Handy–Bessis bounds for a superconducting island with Josephson energy −25 cos φ − 0.6 cos 2φ

A superconducting island has H = 4n² + V in units of its charging energy e²/2C, with V = −25 cos φ − 0.6 cos 2φ. The phase φ has period 2π, and n = −i d/dφ counts Cooper pairs, with no cut-off. V has a local minimum of −25.6 at φ = 0; a local maximum of 24.4 at φ = π. Bound the lowest level, E₀.

Bounds, including derived ones, are rounded outwards (lower ones down, upper ones up). Widths come from the printed numbers.

The lowest state has no node, so cₜ = ∫ψ cos tφ dφ are the moments of a positive measure. For a test function h, (H − E)h = R with
  R = −4h″ + (−25 cos φ − 0.6 cos 2φ − E)h.
At E = E₀, ∫Rψ dφ = 0. Taking h = cos tφ gives
  −0.3cₜ₊₂ − 12.5cₜ₊₁ + [4t² − E]cₜ − 12.5cₜ₋₁ − 0.3cₜ₋₂ = 0
With c₀ = 1, in terms of E and c₁,
  c₂ = (−5E − 125c₁)/3
  c₃ = (−375 + 625E + 15736c₁ − 30Ec₁)/9
  c₄ = (46848 − 80525E + 150E² − 2028125c₁ + 7500Ec₁)/27
  c₅ = (−6261000 + 10757500E − 37500E² + 270651049c₁ − 1441980Ec₁ + 900E²c₁)/81
  c₆ = (872995035 − 1501403660E + 7391250E² − 4500E³ − 37743074000c₁ + 255525000Ec₁ − 337500E²c₁)/243

Their Toeplitz matrix must be positive. Where that fails, some h has R > 0, which the integral above forbids at E₀. At E = −21,
  h = 2 + cos 2φ
  h″ = −4 cos 2φ
  R = 41.7 − 62.5 cos φ + 35.8 cos 2φ − 12.5 cos 3φ − 0.3 cos 4φ
R is positive, with minimum 2.2 at φ = 0. As h > 0 too, the local energy E + R/h exceeds E, and E₀ > −21 (Barta).
At E = −18.6,
  h = 27.8 + 34 cos φ + 17 cos 2φ + 3 cos 3φ + cos 4φ
  h″ = −34 cos φ − 68 cos 2φ − 27 cos 3φ − 16 cos 4φ
  R = 86.98 − 150.2 cos φ + 108.72 cos 2φ − 71.4 cos 3φ + 40 cos 4φ − 13.4 cos 5φ − 0.3 cos 6φ
R is positive, with minimum 0.22 at φ ≈ ±0.888. Also h > 0, so E₀ > −18.6.
At E = −13,
  h = −2 cos φ − cos 2φ
  h″ = 2 cos φ + 4 cos 2φ
  R = 25.3 − 20.9 cos φ − 4 cos 2φ + 13.1 cos 3φ + 0.3 cos 4φ
R is positive, with minimum 0.84 at φ ≈ ±0.832. Here h changes sign at φ ≈ ±1.20. Kept only where h < 0, so that hR < 0, the test function is a trial state of energy below E, so E₀ < −13.
At E = −18.4,
  h = −26.4 − 43 cos φ − 17 cos 2φ − 4 cos 3φ − cos 4φ
  h″ = 43 cos φ + 68 cos 2φ + 36 cos 3φ + 16 cos 4φ
  R = 56.84 − 76.6 cos φ + 18.84 cos 2φ + 20.3 cos 3φ − 27.3 cos 4φ + 13.7 cos 5φ + 0.3 cos 6φ
R is positive, with minimum 1.3 at φ ≈ ±0.480. Here h changes sign at φ ≈ ±2.09, so E₀ < −18.4.
The table has the best bounds found as more moments are used, each with an exactly checked h. Diagonalization guides the search for E. The interval's width is relative to the first excitation energy, E₁ − E₀ ≈ 13.5.

moments up to | largest parity block | E₀ | width | seconds
harmonic 2 | 2 | [−25.7, 24.7] | 3.7 | 0.05
harmonic 4 | 3 | [−20.1, −14.7] | 0.40 | 0.03
harmonic 6 | 4 | [−18.59, −18.44] | 0.011 | 0.04
harmonic 8 | 5 | [−18.5200, −18.5185] | 1.1×10⁻⁴ | 0.05
harmonic 10 | 6 | [−18.5192601, −18.5192535] | 4.9×10⁻⁷ | 0.05
harmonic 12 | 7 | [−18.5192569, −18.5192568] | 7.4×10⁻⁹ | 0.06

Let E* be the lowest level for V = −12.5 cos φ − 0.6 cos 2φ. With test functions h,
  R = −4h″ + (−12.5 cos φ − 0.6 cos 2φ − E)h
  −0.3cₜ₊₂ − 6.25cₜ₊₁ + [4t² − E]cₜ − 6.25cₜ₋₁ − 0.3cₜ₋₂ = 0
  c₂ = (−10E − 125c₁)/6
  c₃ = (−750 + 1250E + 16069c₁ − 120Ec₁)/36
  c₄ = (93534 − 175450E + 1200E² − 2253125c₁ + 30000Ec₁)/216
At E = −8.05,
  h = 119.2 + 147 cos φ + 44 cos 2φ + 7 cos 3φ + cos 4φ
  h″ = −147 cos φ − 176 cos 2φ − 63 cos 3φ − 16 cos 4φ
  R = 27.61 − 39.85 cos φ + 23.88 cos 2φ − 17 cos 3φ + 15.1 cos 4φ − 8.35 cos 5φ − 0.3 cos 6φ
R is positive, with minimum 0.42 at φ ≈ ±0.982. Also h > 0, so E* > −8.05.
At E = −7.99,
  h = −114.2 − 148 cos φ − 43 cos 2φ − 7 cos 3φ − cos 4φ
  h″ = 148 cos φ + 172 cos 2φ + 63 cos 3φ + 16 cos 4φ
  R = 25.442 − 31.77 cos φ + 6 cos 2φ + 11.47 cos 3φ − 15.34 cos 4φ + 8.35 cos 5φ + 0.3 cos 6φ
R is positive, with minimum 1.0 at φ ≈ ±0.483. Here h < 0, so the local energy E + R/h is below E, and E* < −7.99.
Moments up to harmonic 12 put E* in [−8.0212670, −8.0212669], and E* − E₀ in [10.4979898, 10.4979900].